Random springs in a harmonic rock-salt lattice: the zero-point energy

Atoms of mass 1 (A) and 4 (B) on the infinite rock-salt lattice (simple cubic, with A and B sites alternating) have one displacement x each. An A site (1/2 of all) has 6 neighbours, and a B site has 6 neighbours. A bond costs ½K(x_i − x_j)², with K = 1. Independently, with probability 1/2, each bond has its stiffness multiplied by 3.
Bound the quantum ground-state energy per atom, e, with ħ = 1.

Bounds and ranges, including those in percent, are rounded outwards (lower ends down, upper ends up). Gaps and other percentages come from the printed bounds.

Let ξ = 1 or 3 be the factor on a bond's stiffness, so that ξ_k = ⟨ξᵏ⟩ = 2, 5, 14, 41. With D the force-constant matrix in mass-weighted coordinates, e = ½ tr √D per atom. This is 0.89800 to 0.89804 if every ξ = 1, and 1.55538 to 1.55544 if every ξ = 3. It is jointly concave in the ξ's and, as a trace norm, jointly convex in their square roots. By Jensen's inequality, the uniform crystal with ξ = 2 gives e ≤ 1.2701, and that with ξ = 1.866 ≤ ⟨√ξ⟩² gives e ≥ 1.2266. The latter is also the energy of two pure domains, up to rounding.

At most μ₀ = 1 mode per atom can have ω > 0. The moments μ_k = tr Dᵏ per atom are sums over closed walks on the springs. Staying on one has the weight K(1/m_i + 1/m_j), and stepping to another at the same atom ±K/m. Using one bond j times brings a factor ξ_j:
μ₁ = (15/4)ξ₁ = 15/2
μ₂ = (75/16)ξ₂ + (255/16)ξ₁² = 1395/16
μ₃ = (375/64)ξ₃ + (3825/64)ξ₁ξ₂ + (975/16)ξ₁³ = 18675/16
μ₄ = (1875/256)ξ₄ + (6375/64)ξ₁ξ₃ + (16605/256)ξ₂² + (14205/32)ξ₁²ξ₂ + (11661/64)ξ₁⁴ = 264069/16

Now 2e sums ω over the modes, and μ_k sums ω²ᵏ. By Hölder's inequality, e ≤ ½√(μ₀μ₁) ≤ 1.3694 and e ≥ ½√(μ₁³/μ₂) ≥ 1.0998. Polynomials that are nonnegative for ω ≥ 0 and have no odd power beyond ω, summed over the modes, do better:
(ω − 1.5)²(ω − 3.5)²(ω² + 10ω + 30.25) = ω⁶ − 34.25ω⁴ + 576.4375ω² − 1312.5ω + 833.765625 ≥ 0, so 2625e ≤ 833.765625μ₀ + 576.4375μ₁ − 34.25μ₂ + μ₃, or e ≤ 1.2717.
ω(ω − 2)²(ω − 4)²(11ω³ + 132ω² + 556ω + 864) = 11ω⁸ − 456ω⁶ + 6576ω⁴ − 47360ω² + 55296ω ≥ 0, so 110592e ≥ 47360μ₁ − 6576μ₂ + 456μ₃ − 11μ₄, or e ≥ 1.1985.

Such polynomials with n double roots need the moments up to μ_2n, and the best roots are Gauss nodes. The moments are exact, from an expansion in the fluctuations of ξ with the listed number of terms.
n | μ_2n/μ_(2n−1) | terms | e ≥ | e ≤ | gap/upper bound | seconds from n − 1 to n
2 | 14.1 | 524 | 1.208 | 1.268 | 4.7% | 0.003
3 | 15.0 | 6580 | 1.2460 | 1.2602 | 1.1% | 0.01
4 | 15.7 | 79930 | 1.2518 | 1.2588 | 0.56% | 0.2
5 | 16.3 | 954486 | 1.2543 | 1.2579 | 0.29% | 3
In all, 1.2543 ≤ e ≤ 1.2579.

The random mixture lies 2.2% to 2.6% above two pure domains. At other probabilities, with n = 4:
probability | μ₁ | μ₂ | e ≥ | e ≤ | excess over domains
0.1 | 4.5 | 31.3875 | 0.9714 | 0.9770 | 0.7% to 1.4%
0.25 | 5.625 | 49.921875 | 1.0809 | 1.0881 | 1.7% to 2.5%
0.75 | 9.375 | 132.42 | 1.4082 | 1.4139 | 1.2% to 1.7%
0.9 | 10.5 | 163.3875 | 1.4959 | 1.5005 | 0.4% to 0.8%